The ground-state spin of Cu₁₇ as a triangulated polyhedron with 17 vertices

All 17 sites are Cu²⁺ (s = 1/2). H = Σ J Sᵢ·Sⱼ over 45 bonds (model values, cm⁻¹):
J = 40 on the path 4–5–…–12, 1–2, 1–4, 1–15, 1–16, 2–6, 2–7, 2–16, 4–9, 4–15, 5–8, 5–9, 6–8, 7–11, 7–12, 7–16, 8–10, 8–11, 9–14, 9–15, 10–14, 12–16, 12–17, 14–15, 14–17, 15–16, 15–17, 16–17
J = 30 on 1–3, 2–3, 3–4, 3–5, 3–6, 10–13, 11–13, 12–13, 13–14, 13–17
Without diagonalizing, which total spin from 1/2 to 17/2 has the least energy E(S)? M is the total Sᶻ.

Bounds are rounded outwards (lower ones down, upper ones up) unless marked “about”. Differences and the percentage come from the printed bounds.

Lieb–Mattis fails on the loop 1–2–3–1, with its 3 antiferromagnetic bonds. A best collinear state turns 2, 3, 5, 7, 10, 12, 13, 15 down and frustrates 15 bonds, for an energy −425 + 2×140 = −145 and |M| = 1/2. A matrix-product state certifies E(1/2) ≤ −323.68. Any sector with a lower bound above that is out.

Split H − (400/3)M into solvable pieces and their symmetry images, whose minima add up to a lower bound. S(A) sums the spins on the sites A, and a ⊗ b → c gives the sizes of two spins and of their sum. M′ is a piece's own M:
  5 S₁·S₂ − 5M′ is least at 1/2 ⊗ 1/2 → 0: 5×(−3/4) − 5×0 = −15/4; likewise S₁·S₄, S₂·S₆, S₄·S₅, S₅·S₆, S₁₀·S₁₁, S₁₀·S₁₄, S₁₁·S₁₂, S₁₂·S₁₇ and S₁₄·S₁₇
  (15/2) S(1,2,3)² − (45/2)M′ is least at spin 1/2: (15/2)×(3/4) − (45/2)×(1/2) = −45/8 [10 images]
  10 S(1,2,16)² − 30M′ is least at spin 1/2: 10×(3/4) − 30×(1/2) = −15/2 [10 images]
  10 S(1,15,16)² − (55/3)M′ is least at spin 1/2: 10×(3/4) − (55/3)×(1/2) = −5/3 [10 images]
Bonds in several pieces get their full J: 20 + 15 + 5 = 40 on 1–2; 2×15 = 30 on 1–3; 2×20 = 40 on 1–15, 7–8 (and bonds equivalent by symmetry). The pieces' fields total 2×30 + 2×45/2 + 55/3 + 2×5 = 400/3 on 1, 2, 4, 5, 6, 10, 11, 12, 14, 17; 5×45/2 = 225/2 on 3, 13; 2×30 + 4×55/3 = 400/3 on 7, 8, 9, 15, 16. The field missing on single spins costs at most 2×(125/6)×(1/2) = 125/6. Subtract the squares' s(s+1) terms, 2475/4. The sum is −10×15/4 − 10×45/8 − 10×15/2 − 10×5/3 − 125/6 − 2475/4 = −825, so at M = S, E(S) ≥ −825 + (400/3)S. That reaches −323.68 at S ≈ 3.76, and excludes S ≥ 9/2.

A moment bound minimizes ⟨H⟩ requiring only ⟨O†O⟩ ≥ 0 for spin polynomials O of a given degree (at degree 3, scalars and vectors on connected sites), and that S² acts as S(S+1) in the moments used. Optimality adds two facts about a sector's lowest state: ⟨[H, Sᵢ·Sⱼ×Sₖ]⟩ = 0, and ⟨[O, [H, O]]⟩ ≥ 0 for O = Σ c Sᵢ·Sⱼ. Certified bounds on E(S) (costs are for S = 1/2), with a dash where one wasn't run:
S | multiplets | degree 1 (14 moments, <0.1 s) ≥ | degree 2 (428, 0.6 s) ≥ | + optimality (428, 1 s) ≥ | + degree 3 (3754, 22 s) ≥ | trial ≤
1/2 | 4862 | −578.93 | −351.29 | −346.92 | −336.85 | −323.68
3/2 | 7072 | −558.14 | −326.25 | −321.35 | −312.31 | −298.34
5/2 | 6188 | −520.26 | −281.26 | – | – | –
7/2 | 3808 | −465.50 | −216.25 | – | – | –
The spins not listed are already excluded.

Degree 1 removes none; degree 2 removes S = 5/2 and 7/2; optimality removes S = 3/2. E(1/2) is enclosed to 13.17 cm⁻¹ (4.1% of 323.68). So the ground state has S = 1/2, as the collinear state suggests. The lowest level of another spin lies between −312.31 + 323.68 = 11.37 and −298.34 + 336.85 = 38.51 cm⁻¹ higher. In H − hM, no higher spin crosses before h = 11.37 cm⁻¹, about 12 T at g = 2 (0.9337 cm⁻¹ per tesla).

Uncertified, symmetrized ⟨Sᵢ·Sⱼ⟩ at S = 1/2 in the last relaxation (trial state in brackets), for one bond of each symmetry class: −0.28 (−0.32) on 1–2, −0.16 (−0.11) on 1–3, −0.16 (−0.13) on 1–15, −0.24 (−0.28) on 7–8.